Intensity-dependent Rabi model with a Kerr term: can a converged truncation be trusted?

A doublet (σz = ±1, σ₊ = σ₋† = |↑⟩⟨↓|) couples to an untruncated oscillator a. In units of a's quantum,
H = a†a + 6σz + 0.0001a†²a² + 0.51(a√(a†a) + √(a†a)a†)(σ₊ + σ₋).
Among the states that H connects to |0,↓⟩ (no quanta), the lowest level seems to settle when a few are kept. Is that plateau the sector's ground energy?

Bounds are rounded outwards (lower ones down, upper ones up). Gaps and percentages come from the printed numbers, and the percentage for the plateau is rounded up.

a√(a†a)σ₊ annihilates |0,↓⟩, and √(a†a)a†σ₊ and √(a†a)a†σ₋ alternately generate |0,↓⟩, |1,↑⟩, |2,↓⟩, |3,↑⟩, |4,↓⟩, …. In this chain d(n) = ⟨n|H|n⟩ and β(n) = ⟨n−1|H|n⟩², counting sites from 0.
|2j,↓⟩: d(2j) = 2j − 6 + 0.0001(2j)(2j−1) = 0.0004j² + 1.9998j − 6, β(2j) = 0.2601(2j)².
|2j+1,↑⟩: d(2j+1) = (2j+1) + 6 + 0.0001(2j+1)(2j) = 0.0004j² + 2.0002j + 7, β(2j+1) = 0.2601(2j+1)².
Thus d = −6, 7, −3.9998, 9.0006, −1.9988, 11.002, 0.003, 13.0042, … and β = 0, 0.2601, 1.0404, 2.3409, 4.1616, 6.5025, 9.3636, 12.7449, ….

Cut after sites 1, 2, 3, 4, 6 and 8, the chain gives the upper bounds −6.01997699, −6.02079801, −6.02086963, −6.02087543, −6.02087616 and −6.02087618.

Further along, a flat wave of alternating sign has about this energy:
n | (d(n) + d(n+1))/2 | β(n+1) | β(n+2) | mean d minus both √β
2 | 2.5004 | 2.3409 | 4.1616 | −1.07
4 | 4.5016 | 6.5025 | 9.3636 | −1.11
10 | 10.51 | 31.4721 | 37.4544 | −1.22
20 | 20.54 | 114.7041 | 125.8884 | −1.39
40 | 40.66 | 437.2281 | 458.8164 | −1.67
100 | 101.5 | 2653.2801 | 2706.0804 | −2.03
200 | 204.5 | 10508.3001 | 10613.1204 | −1.03
400 | 416.5 | 41824.3401 | 42033.2004 | 6.97

For any weight q > 0, a link can lower the energy by at most qψ(n)² + (β/q)ψ(n−1)², by a completed square. So H ≥ diag R, with R(n) = d(n) − q(n) − β(n+1)/q(n+1) and q(0) = 0. The weights q(2j) = 0.5(2j) and q(2j+1) = 0.51(2j+1) give
R(2j) = 0.0004j² + 1.9998j − 6 − 0.5(2j) − 0.51(2j+1) = 0.0004j² − 0.0202j − 6.51,
R(2j+1) = 0.0004j² + 2.0002j + 7 − 0.51(2j+1) − 0.5202(2j+2) = 0.0004j² − 0.0602j + 5.4496.
So the lowest energy is E ≥ R(50) = −6.765.

Now keep up to 137 sites exact. Positive Schur pivots on those sites prove each lower bound. With S = d(0) − E ≈ 0.0209:
last site kept | lower (pivots) | upper (chain cut there) | gap/S | time
17 | −6.77 (tail) | −6.02 | 36 | 5 ms
33 | −6.77 (tail) | −6.02 | 36 | 6 ms
55 | −6.77 (tail) | −6.02 | 36 | 8 ms
80 | −6.67 (tail) | −6.02 | 31 | 10 ms
107 | −6.44 (tail) | −6.02 | 20 | 10 ms
136 | −6.0208761824 | −6.0208761823 | 4.8e-9 | 20 ms
(tail): set by the least R further out.

So the plateau is the lowest level, to within 0.00002% of S. The last trial state peaks on site 0, |0,↓⟩, with ⟨a†a⟩ ≈ 0.00271 and ⟨σz⟩ ≈ −0.997 (uncertified). The first bound is short by 3560% of S.